Testing second-order perturbation theory for a Coulomb-plus-quadratic potential in four dimensions

(a) A particle in four dimensions has H = −∇² + V with V = r²/5 − 18/r (ħ²/2m = 1). E₀ is its lowest energy with angular momentum ℓ = 3. Let C be the energy through second order in P = r²/5. First order is too high and the second-order term is negative, which suggests E₀ ≥ C. Prove or refute this.
(b) As in (a), with V = r²/2 − 18/r and P = r²/2.
(c) As in (a), with V = r² − 18/r and P = r².

Bounds are rounded outwards (lower ones down, upper ones up), and in the proof C is rounded towards E₀. Gaps and percentages come from the rounded numbers as printed.

(a) Writing ψ = r³Yf(r), with Y a spherical harmonic, makes f a radial function in 10 dimensions, with ∇²f = f″ + 9f′/r and weight r⁹.

Without P the state is φ = e^(−2r), at energy −4. Averaging over the normalized φ², ⟨rⁿ⁺¹⟩/⟨rⁿ⟩ = (n + 10)/4, so ⟨r²⟩ = 55/8, ⟨r³⟩ = 165/8, ⟨r⁴⟩ = 2145/32 and ⟨r⁵⟩ = 15015/64. Then the first order is ⟨r²/5⟩ = 11/8. The correction gφ solves −∇²g + 4g′ = 11/8 − r²/5, and matching powers gives g = −r³/60 − 11r²/160. The second order is
  ⟨g(P − 11/8)⟩ = ⟨−r⁵/300 − 11r⁴/800 + 11r³/480 + 121r²/1280⟩ = −1001/1280 − 4719/5120 + 121/256 + 1331/2048 = −5951/10240
so C = −4 + 11/8 − 5951/10240 < −3.2061.

For real W(r), integrating ‖f′ + Wf‖² by parts gives H = A†A + U, with A = d/dr + W and U = V + div W − W², where div W = W′ + 9W/r (it is enough to treat f that vanish near r = 0). As A†A ≥ 0, E₀ ≥ inf U, and a number lies under U if the difference can be written with no negative term. With W = a, U = r²/5 − a² + (9a − 18)/r, and inf U is largest near a = 2.32. For W = 7/3,
  div W = 21/r and W² = 49/9
  U = r²/5 − 49/9 + 3/r
  r(U + 63/20) = r³/5 − 413r/180 + 3 = (1/5)r(r − 15/8)² + (3/4)(r − 2)² + 7r/2880 ≥ 0
so E₀ ≥ −63/20 = −3.15. That exceeds C, so the claim is true here.

Upper bound. The mean energy of any trial state is at least E₀. Take f = φ = r^(3/4) e^(−11r/4), so that f′/φ = 3/(4r) − 11/4. Averaging over the normalized φ², ⟨rⁿ⁺¹⟩/⟨rⁿ⟩ = (2n + 23)/11, so ⟨1/r²⟩ = 121/399, ⟨1/r⟩ = 11/21 and ⟨r²⟩ = 575/121. Then
  kinetic = ⟨121/16 − 33/(8r) + 9/(16r²)⟩ = 121/16 − 121/56 + 363/2128 = 847/152
  potential = ⟨r²/5 − 18/r⟩ = 115/121 − 66/7 = −7181/847
and E₀ ≤ 847/152 − 7181/847 < −2.9057.

So −3.1500 ≤ E₀ ≤ −2.9057, a gap of 4.3% of the kinetic energy (5.68). Numerically (uncertified) E₀ ≈ −2.91213. On the same scale the lower bound misses it by 4.2%, and the upper by 0.11%. C ≈ −3.20615 lies below the numerical E₀ by 5.2% of that scale.

(b) Without P the state is φ = e^(−2r), at energy −4. Averaging over the normalized φ², ⟨rⁿ⁺¹⟩/⟨rⁿ⟩ = (n + 10)/4, so ⟨r²⟩ = 55/8, ⟨r³⟩ = 165/8, ⟨r⁴⟩ = 2145/32 and ⟨r⁵⟩ = 15015/64. Then the first order is ⟨r²/2⟩ = 55/16. The correction gφ solves −∇²g + 4g′ = 55/16 − r²/2, and matching powers gives g = −r³/24 − 11r²/64. The second order is
  ⟨g(P − 55/16)⟩ = ⟨−r⁵/48 − 11r⁴/128 + 55r³/384 + 605r²/1024⟩ = −5005/1024 − 23595/4096 + 3025/1024 + 33275/8192 = −29755/8192
so C = −4 + 55/16 − 29755/8192 = −34363/8192 < −4.194.

With W = a, U = r²/2 − a² + (9a − 18)/r, and inf U is largest near a = 2.59. For W = 5/2,
  div W = 45/(2r) and W² = 25/4
  U = r²/2 − 25/4 + 9/(2r)
  r(U + 9/4) = r³/2 − 4r + 9/2 = (1/2)r(r − 2)² + 2(r − 3/2)² ≥ 0
so E₀ ≥ −9/4 = −2.25. That exceeds C, so the claim is true here.

Upper bound. Take f = φ = r^(3/2) e^(−7r/2), so that f′/φ = 3/(2r) − 7/2. Averaging over the normalized φ², ⟨rⁿ⁺¹⟩/⟨rⁿ⟩ = (n + 13)/7, so ⟨1/r²⟩ = 49/132, ⟨1/r⟩ = 7/12 and ⟨r²⟩ = 26/7. Then
  kinetic = ⟨49/4 − 21/(2r) + 9/(4r²)⟩ = 49/4 − 49/8 + 147/176 = 1225/176
  potential = ⟨r²/2 − 18/r⟩ = 13/7 − 21/2 = −121/14
and E₀ ≤ 1225/176 − 121/14 = −2073/1232 < −1.682.

So −2.250 ≤ E₀ ≤ −1.682, a gap of 8.0% of the kinetic energy (7.13). Numerically (uncertified) E₀ ≈ −1.6985. On the same scale the lower bound misses it by 7.7%, and the upper by 0.23%. C ≈ −4.1947 lies below the numerical E₀ by 35% of that scale.

(c) Without P the state is φ = e^(−2r), at energy −4. Averaging over the normalized φ², ⟨rⁿ⁺¹⟩/⟨rⁿ⟩ = (n + 10)/4, so ⟨r²⟩ = 55/8, ⟨r³⟩ = 165/8, ⟨r⁴⟩ = 2145/32 and ⟨r⁵⟩ = 15015/64. Then the first order is ⟨r²⟩ = 55/8. The correction gφ solves −∇²g + 4g′ = 55/8 − r², and matching powers gives g = −r³/12 − 11r²/32. The second order is
  ⟨g(P − 55/8)⟩ = ⟨−r⁵/12 − 11r⁴/32 + 55r³/96 + 605r²/256⟩ = −5005/256 − 23595/1024 + 3025/256 + 33275/2048 = −29755/2048
so C = −4 + 55/8 − 29755/2048 = −23867/2048 < −11.653.

With W = a, U = r² − a² + (9a − 18)/r, and inf U is largest near a = 2.86. For W = 3,
  div W = 27/r and W² = 9
  U = r² − 9 + 9/r
  r(U + 1) = r³ − 8r + 9 = r(r − 2)² + 4(r − 3/2)² ≥ 0
so E₀ ≥ −1. That exceeds C, so the claim is true here.

Upper bound. Take f = φ = r^(3/2) e^(−4r), so that f′/φ = 3/(2r) − 4. Averaging over the normalized φ², ⟨rⁿ⁺¹⟩/⟨rⁿ⟩ = (n + 13)/8, so ⟨1/r²⟩ = 16/33, ⟨1/r⟩ = 2/3 and ⟨r²⟩ = 91/32. Then
  kinetic = ⟨16 − 12/r + 9/(4r²)⟩ = 16 − 8 + 12/11 = 100/11
  potential = ⟨r² − 18/r⟩ = 91/32 − 12 = −293/32
and E₀ ≤ 100/11 − 293/32 = −23/352 < −0.065.

So −1.000 ≤ E₀ ≤ −0.065, a gap of 11% of the kinetic energy (8.81). Numerically (uncertified) E₀ ≈ −0.0891. On the same scale the lower bound misses it by 10%, and the upper by 0.27%. C ≈ −11.6538 lies below the numerical E₀ by 131% of that scale.